Choosing moments to bound the energy of an eight-site piece of the triangular lattice in the Hubbard model

The sites, with one orbital each, lie on a triangular grid:

   1       2
 3   4   5   6
   7       8

The 11 nearest-neighbour bonds are 3–4–5–6, 1–3, 1–4, 2–5, 2–6, 3–7, 4–7, 5–8 and 6–8. The Hamiltonian is H = −t Σ hᵢⱼ + U Σ nᵢ↑nᵢ↓, where hᵢⱼ = Σσ (c†ᵢσ cⱼσ + h.c.) hops along a bond. Here t = 1 and U = 3, so energies are in units of t.

E₀ is the lowest energy of this finite lattice model with eight electrons. Which of 10 families of constraints raise a lower bound on it most cheaply?

Bounds are rounded outwards (lower ones down, upper ones up), and in the table of candidates, shares between 1.5% and 2% are rounded down. Unless stated otherwise, gaps and percentages come from the printed numbers.

The one-electron levels are −2.935, −2.303, 0 (twice), 0.463, 1.303, 1.473 and 2, so eight free electrons close a shell below a gap of 0.463, at a total of −10.48. With the interaction, the best determinant found, which breaks spin symmetry with |n↑ − n↓| up to 0.74, gives E₀ ≤ −5.001, and a Lanczos vector of spin 0 over 4900 determinants gives E₀ ≤ −5.538. Their difference, 0.537, serves as the correlation energy.

A ground state makes the matrix ⟨A†B⟩ positive semidefinite for A, B in any list of operators, and has ⟨A†(Σnᵢ − 8)⟩ = 0, so the least ⟨H⟩ under these conditions is a lower bound. The first list has 1, cᵢσ, nᵢ, nᵢ↑nᵢ↓, cᵢ↑cᵢ↓, the spins Sᵢ and their adjoints. Averaging over spin rotations and the eight permutations of the sites that preserve H leaves 72 unknown moments, and the bound is −9.790. No state has the optimal moments found. They make site 4 empty, single and double with probabilities p₀ = 0.000, p₁ = 1.000 and p₂ = 0.000, for which Cauchy–Schwarz limits √(⟨h₁₄⟩² + ⟨h₃₄⟩² + ⟨h₄₅⟩² + ⟨h₄₇⟩²) to √(8p₁)(√p₀ + √p₂) = 0.00, yet they have √(0.761² + 0.682² + 1.112² + 0.761²) = 1.69.

At site 3 the equations of motion are
  [c₃↑, H] = −c₁↑ − c₄↑ − c₇↑ + 3n₃↓c₃↑,
  [n₃↓c₃↑, H] = 3n₃↓c₃↑ − (n₃↓c₁↑ − S⁻₃c₁↓ + c†₁↓c₃↑c₃↓) − (n₃↓c₄↑ − S⁻₃c₄↓ + c†₄↓c₃↑c₃↓) − (n₃↓c₇↑ − S⁻₃c₇↓ + c†₇↓c₃↑c₃↓).
They suggest some of these 10 candidates, each taken together with adjoints, spin-rotated images and i ↔ j:
- Hubbard operators: nᵢ↓cᵢ↑ on the 8 sites
- bond hops: c†ᵢσ cⱼσ′ on the 11 bonds
- spin-dressed electrons: Sᶻᵢcⱼ↑ + S⁻ᵢcⱼ↓ on the 11 bonds
- charge-dressed electrons: nᵢcⱼ↑ on the 11 bonds
- spin-3/2 operators: S⁺ᵢcⱼ↓ on the 11 bonds
- assisted hops: Σσ (nᵢ,−σ − ½)c†ᵢσ cⱼσ on the 11 bonds
- distant spin dressings: Sᶻᵢcₖ↑ + S⁻ᵢcₖ↓ on the 8 pairs i, k two bonds apart
- distant pair dressings: c†ₖ↓cᵢ↑cᵢ↓ on the 8 pairs i, k two bonds apart
- three-site density matrices: ρ ⪰ 0 on the 14 connected triples
- four-site density matrices: ρ ⪰ 0 on the 17 connected sets of four

Each round tries every candidate left. The table gives the share of the remaining gap that it closes, and in brackets the moments that it adds. Of those that close at least 2% and a third of the round's largest share, the best per added moment is kept. A row ends when its family is kept. We stop after six rounds. Figures for sets whose bounds aren't printed use unrounded values.

candidate | round 1 | round 2 | round 3 | round 4 | round 5 | round 6
Hubbard operators | 69% (26)
bond hops | 71% (101) | 27% (94) | 16% (78) | 1.5% (66) | 4% (46) | 8% (18)
spin-dressed electrons | 0% (93) | 56% (108)
charge-dressed electrons | 49% (91) | 14% (106) | 25% (156) | 15% (186) | 19% (144) | 25% (57)
spin-3/2 operators | 0% (76) | 0% (68) | 15% (27) | 1.8% (15) | 0% (15) | 0% (11)
assisted hops | 42% (194) | 5% (180) | 0.2% (174) | 0.1% (174) | 1.7% (86) | 1% (30)
distant spin dressings | 0% (57) | 33% (69) | 53% (115)
distant pair dressings | 7% (52) | 6% (70) | 13% (116) | 9% (136) | 15% (118) | 19% (39)
three-site density matrices | 64% (307) | 57% (288) | 59% (237) | 31% (225)
four-site density matrices | 93% (3232) | 89% (3206) | 86% (3117) | 81% (3031) | 72% (2806)

round | added | moments | largest block | seconds for the kept set | E₀ ≥ | gap/correlation energy
1 | Hubbard operators | 98 | 6 | 0.05 | −6.840 | 242%
2 | spin-dressed electrons | 206 | 13 | 0.08 | −6.114 | 107%
3 | distant spin dressings | 321 | 18 | 0.1 | −5.806 | 50%
4 | three-site density matrices | 546 | 18 | 0.3 | −5.724 | 35%
5 | four-site density matrices | 3352 | 20 | 24 | −5.590 | 9.7%
6 | distant pair dressings | 3391 | 23 | 25 | −5.580 | 7.8%

The spin-dressed electrons work together with the Hubbard operators: they raise the bound by under 0.001 in round 1, but by 0.726 in round 2. Once the Hubbard operators are in, the gain from bond hops falls from 3.029 to 0.347. Leaving one family out of the final set multiplies its gap by 2.3 (Hubbard operators), 2.5 (spin-dressed electrons), 1.50 (distant spin dressings), 1.00 (three-site density matrices), 3.8 (four-site density matrices) and 1.24 (distant pair dressings).

Here are some uncertified moments of the optima found, beside the symmetry-averaged trial state's. Spin correlations are left out where the energy needn't fix them yet.

moment | round 1 | round 2 | round 6 | trial state
⟨n₁⟩ | 1.031 | 1.012 | 0.972 | 0.956
⟨n₃⟩ | 0.962 | 0.979 | 0.991 | 0.998
⟨n₄⟩ | 0.976 | 0.997 | 1.065 | 1.090
⟨n₁↑n₁↓⟩ | 0.089 | 0.099 | 0.085 | 0.073
⟨n₃↑n₃↓⟩ | 0.089 | 0.121 | 0.119 | 0.121
⟨n₄↑n₄↓⟩ | 0.108 | 0.150 | 0.181 | 0.194
⟨h₁₃⟩ | 0.931 | 0.937 | 0.965 | 0.998
⟨h₁₄⟩ | 0.766 | 0.729 | 0.665 | 0.634
⟨h₃₄⟩ | 0.714 | 0.616 | 0.339 | 0.264
⟨h₄₅⟩ | 0.878 | 1.035 | 1.200 | 1.255
⟨S₁·S₃⟩ | – | −0.287 | −0.311 | −0.336
⟨S₁·S₄⟩ | – | −0.199 | −0.162 | −0.160
⟨S₃·S₄⟩ | – | −0.005 | 0.045 | 0.064
⟨S₄·S₅⟩ | – | −0.182 | −0.307 | −0.337

The mean occupations per one-electron orbital, each rounded on its own, are:

level | round 1 | round 2 | round 6 | trial state
−2.935 | 1.975 | 1.929 | 1.917 | 1.918
−2.303 | 1.962 | 1.902 | 1.887 | 1.876
0.000 | 1.270 | 1.288 | 1.057 | 1.000
0.463 | 1.018 | 1.237 | 1.477 | 1.590
1.303 | 0.247 | 0.136 | 0.348 | 0.371
1.473 | 0.165 | 0.143 | 0.148 | 0.133
2.000 | 0.094 | 0.077 | 0.110 | 0.112

With the multipliers checked in interval arithmetic, the families kept give −5.580 ≤ E₀ ≤ −5.538. For other values of U, here is the bracket with the first list and Hubbard operators, and the share of it that one more family closes. Families that would need 1800 moments or more in the original model are left out.

U | −8 | −2 | 1 | 2 | 4 | 8 | 16
E₀ ≤ | −35.304 | −15.534 | −8.351 | −6.653 | −4.723 | −2.866 | −1.544
E₀ ≥ | −36.312 | −15.918 | −8.734 | −7.676 | −6.156 | −4.296 | −2.540
bond hops | 24% | 38% | 43% | 25% | 30% | 35% | 34%
spin-dressed electrons | 19% | 44% | 71% | 51% | 62% | 76% | 84%
charge-dressed electrons | 60% | 53% | 22% | 12% | 17% | 21% | 18%
spin-3/2 operators | 0% | 0% | 0% | 0% | 0% | 0% | 0%
assisted hops | 21% | 9% | 2% | 2% | 9% | 25% | 38%
distant spin dressings | 5% | 30% | 61% | 39% | 28% | 16% | 8%
distant pair dressings | 7% | 26% | 26% | 11% | 4% | 1% | 0.1%
three-site density matrices | 71% | 76% | 80% | 56% | 60% | 68% | 72%